C–D stretches of methyl hypobromite, deuterated, with 2 quanta

In methyl hypobromite (SMILES COBr), take 3 C–D bonds that share their C atom (with D in place of H), and no other motion. With Δrᵢ a bond's extension and Morse parameters a = (1.93, 1.96, 1.96) Å⁻¹, let xᵢ = aᵢΔrᵢ ∈ ℝ, pᵢ = −i∂/∂xᵢ and yᵢ = 1 − exp(−xᵢ). Masses, angles and B3LYP/def2-SVP force constants, rounded, give in cm⁻¹

H = 36.4p₁² + 37.6(p₂² + p₃²) − 3.44(p₁p₂ + p₁p₃) − 3.56p₂p₃ + 35500y₁² + 33700(y₂² + y₃²) + 350(y₁y₂ + y₁y₃) + 540y₂y₃.

With eigenvalues E₀ ≤ E₁ ≤ … counted by multiplicity, enclose the cluster E₄ to E₉, in which the bonds share 2 quanta. All claims are about this model, not about experiment.

Bounds, including derived ones and the highest Ritz value, are rounded outwards (lower ones down, upper ones up), and the fraction paid for each cross term is rounded up. Percentages come from the printed numbers.

Uncoupled, the Morse levels are 2273.500(v + ½) − 36.4(v + ½)² for bond 1 and 2251.328(v + ½) − 37.6(v + ½)² for bonds 2, 3. In products of those states the cluster's diagonal energies are 7689.9 for |200⟩; 7738.6 for |110⟩, |101⟩; 7638.5 for |020⟩, |002⟩; 7714.4 for |011⟩. Moving one quantum gives elements such as ⟨200|H|110⟩ = −61.4, ⟨110|H|101⟩ = −42.1, ⟨110|H|011⟩ = −44.6 and ⟨020|H|011⟩ = −57.9; for harmonic bonds 1 and 2 with a single quantum it would be −1.72·30.58 + 175/30.58 = −46.9, where 30.58 is the geometric mean of √(35500/36.4) and √(33700/37.6). The eigenvalues of this block are the usual local-mode estimate, and are not bounds.

To count levels, pay for each cross term out of its two squares (2|ab| ≤ a² + b²). That leaves (0.906, 0.905, 0.905) of the pᵢ² terms and (0.988, 0.985, 0.985) of the yᵢ² terms, so H is at least a sum of Morse oscillators with levels 2150.985(v + ½) − 32.9784(v + ½)² for bond 1 and 2125.599(v + ½) − 34.028(v + ½)² for bonds 2, 3. It gives E₄ ≥ 7222.8, which is 293 too low. But it has just 10 states with at most 2 quanta, and the lowest of the others, |003⟩, proves E₁₀ ≥ 9144.2.

That is 1338 above the highest Ritz value in those 10 products, 7805.72, so Temple's inequality, with that Ritz vector's variance, gives E₉ ≥ 7793.08. For the other levels it would divide by spacings inside the cluster. Lehmann's method needs only the outer gap: if (H − λ)(H − 9144.2) is negative on a j-dimensional space, then E_(10−j) > λ. The table gives the distance between Lehmann's and Ritz's bounds before rounding, for three levels and for the widest in the cluster, which is also given relative to the cluster's spread of 286.

quanta in the basis | functions | E₀ | E₄ | E₉ | widest | widest/spread | time
≤ 2 | 10 | 0.12 | 26 | 13 | 26 | 9.1% | 50 ms
≤ 4 | 35 | 0.0010 | 3.0 | 1.2 | 3.0 | 1.0% | 70 ms
≤ 6 | 84 | 1.2×10⁻⁵ | 0.032 | 0.018 | 0.032 | 0.011% | 100 ms
≤ 8 | 165 | 4.3×10⁻⁷ | 0.00063 | 0.00034 | 0.00063 | 0.00022% | 400 ms

The best enclosures are 3358.14697 ≤ E₀ ≤ 3358.14698 and the following. The last column is the Ritz state's weight on products with all quanta in one bond, uncertified.

level | enclosure | block's eigenvalue | which is | weight
E₄ | [7516.19860, 7516.19925] | 7524.94 | too high | 0.49
E₅ | [7610.68393, 7610.68443] | 7616.94 | too high | 0.87
E₆ | [7640.57641, 7640.57688] | 7646.85 | too high | 0.79
E₇ | [7756.58641, 7756.58687] | 7760.59 | too high | 0.43
E₈ | [7799.67924, 7799.67960] | 7803.65 | too high | 0.13
E₉ | [7801.77783, 7801.77818] | 7805.51 | too high | 0.29

The same calculation encloses the lower clusters. The lowest 3 levels of a cluster span [145.16, 145.17] with 1 quantum and [124.37, 124.38] with 2. So for these C–D bonds the span provably shrinks from 1 to 2 quanta.

Gaps and ratios use the printed bounds unless stated. Intermediate decimals and uncertified values are each rounded from full precision.